Moment hierarchy for the spin-1/2 XXZ model on the hyperhoneycomb lattice, J = (1, 1), Δ = 2

Spins 1/2 with Pauli matrices X, Y, Z sit on the infinite hyperhoneycomb lattice (the three-coordinated net (10,3)-b). Its 3D cell has four sites (A1 to A4), and A2(0,1,0) is A2 shifted by (0,1,0) cells. Each cell's six bonds form two symmetry classes:
class 1, J₁ = 1: A1–A4, A2–A3 (making dimers)
class 2, J₂ = 1: A1–A2, A1–A2(0,1,0), A3–A4(0,0,−1), A3–A4(1,0,−1) (making chains)
H = Σ J (XᵢXⱼ + YᵢYⱼ + Δ ZᵢZⱼ) counts each bond once, with Δ = 2. Bound the ground-state energy per site, e.

Bounds and proved ranges are rounded outwards (lower ends down, upper ends up). Gaps and percentages come from the printed numbers.

Let t₁, t₂ be the means of ⟨XX + YY⟩ over each class and z₁, z₂ those of ⟨ZZ⟩ over each class. Then e = 0.5 t₁ + t₂ + z₁ + 2z₂. Averaged over spin rotations about z, a bond has ⟨XX⟩ = ⟨YY⟩ = t/2. One bond splits into blocks with ZZ = −1 and 1, with levels −4, 0, 2. Term by term, e ≥ −(3/2) × 4 = −6.0000.

Any state bounds e from above. These repeat a unit along the given cell vectors, perhaps with commuting or disjoint gates on top, so that interval arithmetic can evaluate them on the infinite lattice.
optimized unit | repeated by | e ≤
four unentangled spins | (1,0,0) (0,1,0) (0,0,1) | −3 + 10⁻⁶
four spins with 6 commuting gates exp(−iθSᶻSᶻ), one a bond, in local axes | (1,0,0) (0,1,0) (0,0,1) | −3.3447
one 12-site cluster | (1,2,0) (1,1,−1) (1,−1,0) | −3.2441
one 16-site cluster joined by four 4-site gates | (1,3,−1) (1,0,0) (0,1,1) | −3.3596

The matrix ⟨P†Q⟩ over any list of operators is positive semidefinite in every state. A ground state averaged over symmetries keeps its energy, so entries can be equated under translations and 16 point operations, and many vanish or coincide by spin symmetries and time reversal. Optimizing over the remaining entries, or moments, is a semidefinite program, whose dual certificate is verified in interval arithmetic. The list is centred on A1, with 1 included, and reach is the sum of an operator's sites' distances from the centre, in bonds. For example, with A1, A4, A2, A2(0,1,0) as sites 0 to 3, the matrix's real part includes
P \ Q | X₀ | X₁ | X₂ | iZ₀Y₂ | iZ₀Y₃
X₀ | 1 | (1/2)t₁ | (1/2)t₂ | (1/2)t₂ | (1/2)t₂
X₁ | (1/2)t₁ | 1 | ⟨X₁X₂⟩ | 0 | 0
X₂ | (1/2)t₂ | ⟨X₁X₂⟩ | 1 | −z₂ | 0
iZ₀Y₂ | (1/2)t₂ | 0 | −z₂ | 1 | ⟨Y₂Y₃⟩
iZ₀Y₃ | (1/2)t₂ | 0 | 0 | ⟨Y₂Y₃⟩ | 1

rung | operators added (how many) | moments | e ≥ | relative gap to −3.3596 | uncertified t₁, t₂, z₁, z₂ | seconds
1 | X, Y, Z to reach 1 (12); H's own bond strings to reach 1 (9) | 8 | −3.6743 | 9.4% | −0.82, −0.82, −0.82, −0.82 | <0.1
2 | X, Y, Z to reach 5 (252); H's own bond strings to reach 5 (63) | 407 | −3.6743 | 9.4% | −0.82, −0.82, −0.82, −0.82 | 0.2
3 | other Pauli strings on bonds to reach 3 (54) | 456 | −3.4399 | 2.4% | −0.58, −0.58, −0.86, −0.86 | 0.3
4 | products of spins two steps apart to reach 2 (81) | 707 | −3.4215 | 1.8% | −0.56, −0.56, −0.86, −0.86 | 0.6
5 | three-spin products to reach 2 (81) | 1346 | −3.4047 | 1.3% | −0.55, −0.55, −0.86, −0.86 | 1
6 | X, Y, Z to reach 6 (420); H's own bond strings to reach 9 (279); other Pauli strings on bonds to reach 7 (270); products of spins two steps apart to reach 4 (216); three-spin products to reach 5 (324) | 6241 | −3.3742 | 0.43% | −0.50, −0.50, −0.88, −0.88 | 86
Three-spin products live on connected triples.

Starting from rung 5's −3.4047, each group of operators is either dropped or extended by one shell, and the extensions' gains were used to choose rung 6:
operators | e ≥ if dropped | next reach (how many) | moments | e ≥ if extended
X, Y, Z | −3.4294 | 6 (420) | 2021 | −3.4021
H's own bond strings | −3.4071 | 7 (135) | 1750 | −3.3952
other Pauli strings on bonds | −3.4232 | 5 (126) | 1591 | −3.3983
products of spins two steps apart | −3.4145 | 4 (216) | 2042 | −3.3987
three-spin products | −3.4215 | 3 (243) | 1717 | −3.3944
Dropping X, Y, Z costs most, 0.0247 or 55% of that rung's gap. Of the extensions that were run, that of three-spin products gains most, 0.0103 or 23% of that rung's gap.

Rung 6 raises the −6.0000 found by hand to −3.3742, with a separate certificate that isn't printed. So −3.3742 ≤ e ≤ −3.3596, which is 0.3596 to 0.3742 below the unentangled state's −3. Quantum Monte Carlo on 1024 sites at temperature 1/10 gives an uncertified −3.3626 ± 0.0005. Minimizing and maximizing a mean under rung 5 and e ≤ −3.3596 bounds it too.
symmetry-averaged mean | rung 6, uncertified | best trial state | proved range
t₁ | −0.498 | −0.461 | −0.860 to −0.233
t₂ | −0.499 | −0.459 | −0.769 to −0.324
z₁ | −0.875 | −0.891 | not run
z₂ | −0.875 | −0.890 | −0.940 to −0.744
XX on A1–A3 (2 steps) | 0.038 | not run | −0.002 to 0.111
XX on A1–A1(0,1,0) (2 steps) | 0.038 | not run | −0.015 to 0.120
XX on A1–A4(1,0,0) (3 steps) | −0.021 | not run | −0.139 to 0.093
XX on A1–A4(0,0,−1) (3 steps) | −0.021 | not run | not run
XX on A1–A1(1,0,0) (4 steps) | 0.015 | not run | not run

At other values of Δ, rung 5 and a state with commuting gates, its repeating unit and angles chosen afresh for each row, give these bounds, beside the rung's uncertified means:
Δ | e ≥ | e ≤ | relative gap | t₁ | t₂ | z₁ | z₂ | XX on A1–A3
0.5 | −1.9889 | −1.8564 | 7.1% | −1.14 | −1.14 | −0.37 | −0.37 | 0.36
1 | −2.3141 | −2.0765 | 11% | −1.03 | −1.03 | −0.51 | −0.51 | 0.24
1.5 | −2.7936 | −2.6852 | 4.0% | −0.74 | −0.74 | −0.75 | −0.75 | 0.10
2.5 | −4.0708 | −4.0337 | 0.92% | −0.44 | −0.44 | −0.91 | −0.91 | 0.03
3 | −4.7647 | −4.7402 | 0.52% | −0.36 | −0.36 | −0.94 | −0.94 | 0.02
4 | −6.1952 | −6.1832 | 0.19% | −0.27 | −0.27 | −0.97 | −0.97 | 0.01